Ising model on the body-centred tetragonal lattice, with J₁, J₂, J₃, J₅ and J₆′

The infinite body-centred tetragonal lattice consists of the integer points (x, y, z) with all three coordinates even or all odd, with metric R² = x² + y² + 3z². Each site has a spin σ = ±1, and H = Σ J σᵢσⱼ, counting each pair once, with couplings labelled by symmetry class.

class | R² | example | pairs per site
1 | 4 | (0,0,0) to (2,0,0) | 2
2 | 5 | (0,0,0) to (1,1,1) | 4
3 | 8 | (0,0,0) to (2,2,0) | 2
5 | 13 | (0,0,0) to (3,1,1) | 8
6′ | 16 | (0,0,0) to (4,0,0), Δz = 0 | 2

Bound the ground-state energy per site, E₀, for (J₁, J₂, J₃, J₅, J₆′) = (2, 1, −2, −2, 1), (12, 4, 10, 3, 2), (5, 1, 1, 1, 1), (6, −2, 3, −1, 1) and (20, 3, 2, 6, 5).

With spatial averages C = ⟨σᵢσⱼ⟩, the energy per site is E = 2J₁C₁ + 4J₂C₂ + 2J₃C₃ + 8J₅C₅ + 2J₆′C₆′. An inequality that holds in every state of a small cluster can be averaged over all the cluster's symmetry images. That makes it a linear constraint on these moments in any configuration, periodic or not. Below, a, b, c, … are the values on a cluster's sites, in order, and brackets give the classes of their pairs. Each step adds a constraint that the last optimum violates, and minimizes E again. The steps were picked from a wider search, with the final certificate known.

For (2, 1, −2, −2, 1), E = 4C₁ + 4C₂ − 4C₃ − 16C₅ + 2C₆′. Term by term, E ≥ −30 at the moments (C₁, C₂, C₃, C₅, C₆′) = (−1, −1, 1, 1, −1).
On the triangle a (0,0,0), b (0,2,0), c (3,1,1) [ab in class 1; ac, bc in 5], ⟨(a+b−c)²⟩ = 3 + 2C₁ − 4C₅ ≥ 1, as the sum is odd, so L₁ = 1 + C₁ − 2C₅ ≥ 0. It was −2 at the last optimum; now linear programming gives E ≥ −22 at (1, −1, 1, 1, −1).
On the triangle a (−2,0,0), b (0,0,0), c (1,1,1) [ab in 1; bc in 2; ac in 5], (b+c−a)² ≥ 1 gives L₂ = 1 − C₁ + C₂ − C₅ ≥ 0. It was −2; now E ≥ −50/3 at (−1/3, −1, 1, 1/3, −1).
On (−2,0,0), (2,0,0), (0,2,0) [ac, bc in 3; ab in 6′], (a+b−c)² ≥ 1 gives L₃ = 1 − 2C₃ + C₆′ ≥ 0. It was −2; now E ≥ −38/3 at (−1/3, −1, 1, 1/3, 1).
On (0,0,0), (2,0,0), (1,1,1) [ab in 1; ac, bc in 2], (a+b+c)² ≥ 1 gives L₄ = 1 + C₁ + 2C₂ ≥ 0. It was −4/3; now E ≥ −12 at (0, −1/2, 1, 1/2, 1).
The certificate is E + 12 = (13/2)L₁ + 3L₂ + 2L₃ + (1/2)L₄, in which no term is negative. From above, a search of periodic cells suggests σ = −1 only where 3x − y ≡ 0, 2 mod 8 (4-site cell). Per cell 4 of 8, 12 of 16, 4 of 8, 8 of 32 and 8 of 8 pairs are antiparallel, and the moments are (0, −1/2, 0, 1/2, −1), so E₀ = −12.
Relative to the ordering energy (a uniformly random configuration’s energy minus this one’s), 12, the gap went 150%, 83%, 39%, 5.6%, 0, and dropping one constraint reopens it to 83% (L₁), 50% (L₂), 33% (L₃) or 5.6% (L₄). The simpler choice of σ = +1 everywhere has moments (1, 1, 1, 1, 1), so the certificate's nonzero term is L₄ = 4, and it lies (1/2)·4 = 2 above the lower bound.

For (12, 4, 10, 3, 2), E = 24C₁ + 16C₂ + 20C₃ + 24C₅ + 4C₆′. With L₁ to L₄, E ≥ −72 at (−1, 0, −1, −1, −1).
On the sites of L₁, (a+b+c)² ≥ 1 gives L₅ = 1 + C₁ + 2C₅ ≥ 0. It was −2; now E ≥ −48 at (−1, 0, −1, 0, −1).
On (0,0,0), (2,0,0), (0,2,0) [ab, ac in 1; bc in 3], (a+b+c)² ≥ 1 gives L₆ = 1 + 2C₁ + C₃ ≥ 0. It was −2; now E ≥ −44 at (0, −1/2, −1, −1/2, −1).
On (0,0,0), (2,2,0), (1,1,1) [ac, bc in 2; ab in 3], (a+b+c)² ≥ 1 gives L₇ = 1 + 2C₂ + C₃ ≥ 0. It was −1; now E ≥ −36 at (0, 0, −1, −1/2, −1).
On the sites of L₃, (a+b+c)² ≥ 1 gives L₈ = 1 + 2C₃ + C₆′ ≥ 0. It was −2; now E ≥ −88/3 at (−1/3, −1/3, −1/3, −1/3, −1/3).
On a (0,0,0), b (2,0,0), c (0,2,0), d (2,2,0), e (1,−1,1), f (−1,1,1), g (3,1,1) [ab, ac, bd, cd in 1; ae, af, be, bg, cf, dg in 2; ad, bc, ef, eg in 3; ag, bf, ce, cg, de, df in 5; fg in 6′], ⟨(a+b+c+d+e+f+g)²⟩ = 7 + 8C₁ + 12C₂ + 8C₃ + 12C₅ + 2C₆′ ≥ 1, so L₉ = 3 + 4C₁ + 6C₂ + 4C₃ + 6C₅ + C₆′ ≥ 0. It was −4; now E ≥ −20 at (0, 1/2, −1, −1/2, 1).
On a (0,0,0), b (2,0,0), c (0,2,0), d (2,2,0), e (1,1,1) [ab, ac, bd, cd in 1; ae, be, ce, de in 2; ad, bc in 3], ⟨(a+b+c+d−e)²⟩ = 5 + 8C₁ − 8C₂ + 4C₃ ≥ 1, so L₁₀ = 1 + 2C₁ − 2C₂ + C₃ ≥ 0. It was −1; now E ≥ −16 at (−7/11, 0, 3/11, −2/11, −5/11).
The certificate is E + 16 = 4L₉ + 4L₁₀. Take σ = −1 only where x − z ≡ 0 mod 4 (2-site cell). Per cell 2 of 4, 4 of 8, 4 of 4, 8 of 16 and 0 of 4 pairs are antiparallel, and the moments are (0, 0, −1, 0, 1), so E₀ = −16.
Relative to the ordering energy, 16, the gap went 350%, 200%, 175%, 125%, 83%, 25%, 0, and dropping one constraint reopens it to 83% (L₉) or 25% (L₁₀). The simpler choice of σ = +1 everywhere has moments (1, 1, 1, 1, 1), so the certificate's nonzero terms are L₉ = 24 and L₁₀ = 2, and it lies 4·24 + 4·2 = 104 above the lower bound.

For (5, 1, 1, 1, 1), E = 10C₁ + 4C₂ + 2C₃ + 8C₅ + 2C₆′. With L₁ to L₁₀, E ≥ −58/7 at (−5/7, −1/7, 3/7, −1/7, −1/7).
On (−2,0,0), (0,0,0), (2,0,0) [ab, bc in 1; ac in 6′], (a+b+c)² ≥ 1 gives L₁₁ = 1 + 2C₁ + C₆′ ≥ 0. It was −4/7; now E ≥ −22/3 at (−2/3, −1/6, 1/3, −1/6, 1/3).
On a (0,0,0), b (2,0,0), c (0,2,0), d (2,2,0), e (−1,1,1), f (1,1,1), g (3,1,1) [ab, ac, bd, cd, ef, fg in 1; ae, af, bf, bg, ce, cf, df, dg in 2; ad, bc in 3; ag, be, cg, de in 5; eg in 6′], ⟨(a+b+c+d+e+f+g)²⟩ = 7 + 12C₁ + 16C₂ + 4C₃ + 8C₅ + 2C₆′ ≥ 1, so L₁₂ = 3 + 6C₁ + 8C₂ + 2C₃ + 4C₅ + C₆′ ≥ 0. It was −2; now E ≥ −32/5 at (−2/5, 1/10, 0, −3/10, −1/5).
On a (0,−2,0), b (−2,0,0), c (0,0,0), d (2,0,0), e (0,2,0), f (−1,−1,1), g (1,−1,1), k (−1,1,1), l (1,1,1) [ac, bc, cd, ce, fg, fk, gl, kl in 1; af, ag, bf, bk, cf, cg, ck, cl, dg, dl, ek, el in 2; ab, ad, be, de, fl, gk in 3; ak, al, bg, bl, df, dk, ef, eg in 5; ae, bd in 6′], ⟨(a+b+c+d+e+f+g+k+l)²⟩ = 9 + 16C₁ + 24C₂ + 12C₃ + 16C₅ + 4C₆′ ≥ 1, so L₁₃ = 2 + 4C₁ + 6C₂ + 3C₃ + 4C₅ + C₆′ ≥ 0. It was −2/5; now E ≥ −19/3 at (−1/2, 1/12, 1/6, −1/4, 0).
The certificate is E + 19/3 = (8/3)L₅ + (1/2)L₁₀ + (4/3)L₁₁ + (1/2)L₁₂ + (1/6)L₁₃. Take σ = −1 only at (0,−4,0), (2,−2,0), (−2,0,0), (0,0,0), (4,0,0), (0,2,0), (−4,4,0), (−2,4,0), (0,6,0), (0,8,0), (1,−1,1), (−1,1,1), with periods (0,0,2), (3,3,1), (8,−8,0) (24-site cell). Per cell 36 of 48, 44 of 96, 20 of 48, 120 of 192 and 24 of 48 pairs are antiparallel, which matches the optimum, so E₀ = −19/3.
Relative to the ordering energy, 19/3, the gap went 31%, 16%, 1.1%, 0, and dropping one constraint reopens it to 58% (L₅), 1.8% (L₁₀), 11% (L₁₁), 8.8% (L₁₂) or 1.1% (L₁₃). For general couplings the multipliers are (12J₅ − 2J₂ − 2J₃)/3 on L₅, (J₁ − J₂ + J₃ − 2J₅ − 2J₆′)/2 on L₁₀, (6J₆′ − J₂ − J₃)/3 on L₁₁, (J₁ + J₂ − J₃ − 2J₅ − 2J₆′)/2 on L₁₂ and (5J₃ + 6J₅ + 6J₆′ − 3J₁ − J₂)/6 on L₁₃. Varying J₆′ alone, the proof holds for 5/6 ≤ J₆′ ≤ 3/2. Below 5/6 the structure is beaten by σ = −1 only where x − y ≡ 0 mod 4 (2-site cell), with moments (−1, 0, 1, 0, 1). Above 3/2 it is beaten by σ = −1 only where 5x − y ≡ 0, 2, 8 mod 12 (6-site cell), with moments (−1/3, 0, 1/3, −1/3, −1/3).

For (6, −2, 3, −1, 1), E = 12C₁ − 8C₂ + 6C₃ − 8C₅ + 2C₆′. With L₁ to L₁₃, E ≥ −10 at (0, 1/2, 0, 1/2, −1).
On the sites of L₁₃, ⟨(a+b+c+d+e−f−g−k−l)²⟩ = 9 + 16C₁ − 24C₂ + 12C₃ − 16C₅ + 4C₆′ ≥ 1, so L₁₄ = 2 + 4C₁ − 6C₂ + 3C₃ − 4C₅ + C₆′ ≥ 0. It was −4; now E ≥ −20/3 at (−2/3, 0, 1/3, 1/6, 1/3).
On a (0,0,0), b (2,0,0), c (0,2,0), d (2,2,0), e (−1,1,1) [ab, ac, bd, cd in 1; ae, ce in 2; ad, bc in 3; be, de in 5], ⟨(a+b+c+d−e)²⟩ = 5 + 8C₁ − 4C₂ + 4C₃ − 4C₅ ≥ 1, so L₁₅ = 1 + 2C₁ − C₂ + C₃ − C₅ ≥ 0. It was −1/6; now E ≥ −58/9 at (−4/9, −1/6, 0, 5/18, −1/9).
On the sites of L₁₀, ⟨(a+b+c+d+e)²⟩ = 5 + 8C₁ + 8C₂ + 4C₃ ≥ 1, so L₁₆ = 1 + 2C₁ + 2C₂ + C₃ ≥ 0. It was −2/9; now E ≥ −19/3 at (−1/2, −1/12, 1/6, 1/4, 0).
The certificate is E + 19/3 = (2/3)L₁ + (5/6)L₁₁ + (7/6)L₁₄ + 2L₁₅ + (1/2)L₁₆. Take σ = −1 only at (0,−2,0), (−2,0,0), (0,0,0), (4,0,0), (2,2,0), (−2,4,0), (0,4,0), (1,−1,1), (3,−1,1), (−1,1,1), (−1,3,1), (3,3,1), with periods (0,0,2), (7,1,1), (1,7,1) (24-site cell). Per cell 36 of 48, 52 of 96, 20 of 48, 72 of 192 and 24 of 48 pairs are antiparallel, which matches the optimum, so E₀ = −19/3.
Relative to the ordering energy, 19/3, the gap went 58%, 5.3%, 1.8%, 0, and dropping one constraint reopens it to 11% (L₁), 6.6% (L₁₁), 58% (L₁₄), 5.3% (L₁₅) or 1.8% (L₁₆). As C₁ = −1/2 + (1/4)L₁₁ − (1/4)L₁₄ + L₁₅ − (1/4)L₁₆, any configuration within ε of E₀ has −1/2 − (1/2)ε ≤ C₁ ≤ −1/2 + (1/2)ε.

For (20, 3, 2, 6, 5), E = 40C₁ + 12C₂ + 4C₃ + 48C₅ + 10C₆′. With L₁ to L₁₆, E ≥ −32 at (0, 1/6, 0, −1/2, −1).
On (0,0,0), (4,0,0), (1,1,1) [ac in 2; bc in 5; ab in 6′], (a+b+c)² ≥ 1 gives L₁₇ = 1 + C₂ + C₅ + C₆′ ≥ 0. It was −1/3; now E ≥ −95/3 at (−1/6, 1/12, 1/6, −5/12, −2/3).
On a (0,−2,0), b (2,−2,0), c (−2,0,0), d (0,0,0), e (2,0,0), f (4,0,0), g (0,2,0), k (2,2,0), l (1,−3,1), m (−1,−1,1), o (1,−1,1), p (3,−1,1), r (−1,1,1), s (1,1,1), t (3,1,1), u (1,3,1), add these lines, whose means follow the arrows:
  4(de + os) + 2(ad + be + dg + ek + mo + op + rs + st) + ab + cd + ef + gk + lo + mr + pt + su → 32C₁
  2(am + ao + bo + bp + dm + dr + ep + et + gr + gs + ks + kt) + al + bl + cm + cr + fp + ft + gu + ku → 32C₂
  ac + bf + cg + fk + lm + lp + ru + tu → 8C₃
  2(as + bs + dp + dt + em + er + go + ko) + ap + ar + bm + bt + co + cs + dl + du + el + eu + fo + fs + gm + gt + kp + kr → 32C₅
  3(ag + bk + mp + rt) + ce + df + ls + ou → 16C₆′
Over 2¹⁶ states the least sum is −24, so L₁₈ = 3 + 4C₁ + 4C₂ + C₃ + 4C₅ + 2C₆′ ≥ 0. It was −1/6; now E ≥ −94/3 at (−1/3, 0, 1/3, −1/3, −1/3).
The certificate is E + 94/3 = (56/3)L₅ + (16/3)L₁₁ + (2/3)L₁₃ + 2L₁₈. Take σ = −1 only where 5x − y ≡ 0, 2, 8 mod 12 (6-site cell). Per cell 8 of 12, 12 of 24, 4 of 12, 32 of 48 and 8 of 12 pairs are antiparallel, which matches the optimum, so E₀ = −94/3.
Relative to the ordering energy, 94/3, the gap went 2.1%, 1.1%, 0, and dropping one constraint reopens it to 89% (L₅), 7.1% (L₁₁), 0.85% (L₁₃) or 1.1% (L₁₈). For general couplings the multipliers are J₁ + 2J₂ − 2J₃ − 2J₅ − 2J₆′ on L₃, (4J₁ − 4J₃ + 4J₅ − 8J₆′)/3 on L₅, (5J₁ − 2J₃ − 10J₅ − 4J₆′)/3 on L₁₁, (4J₁ + 6J₂ − 4J₃ − 8J₅ − 8J₆′)/3 on L₁₃ and 2J₃ + 4J₅ + 4J₆′ − 2J₁ − 2J₂ on L₁₈. Varying J₆′ alone, the proof holds for 9/2 ≤ J₆′ ≤ 5.

The searches whose results were kept took 1 s.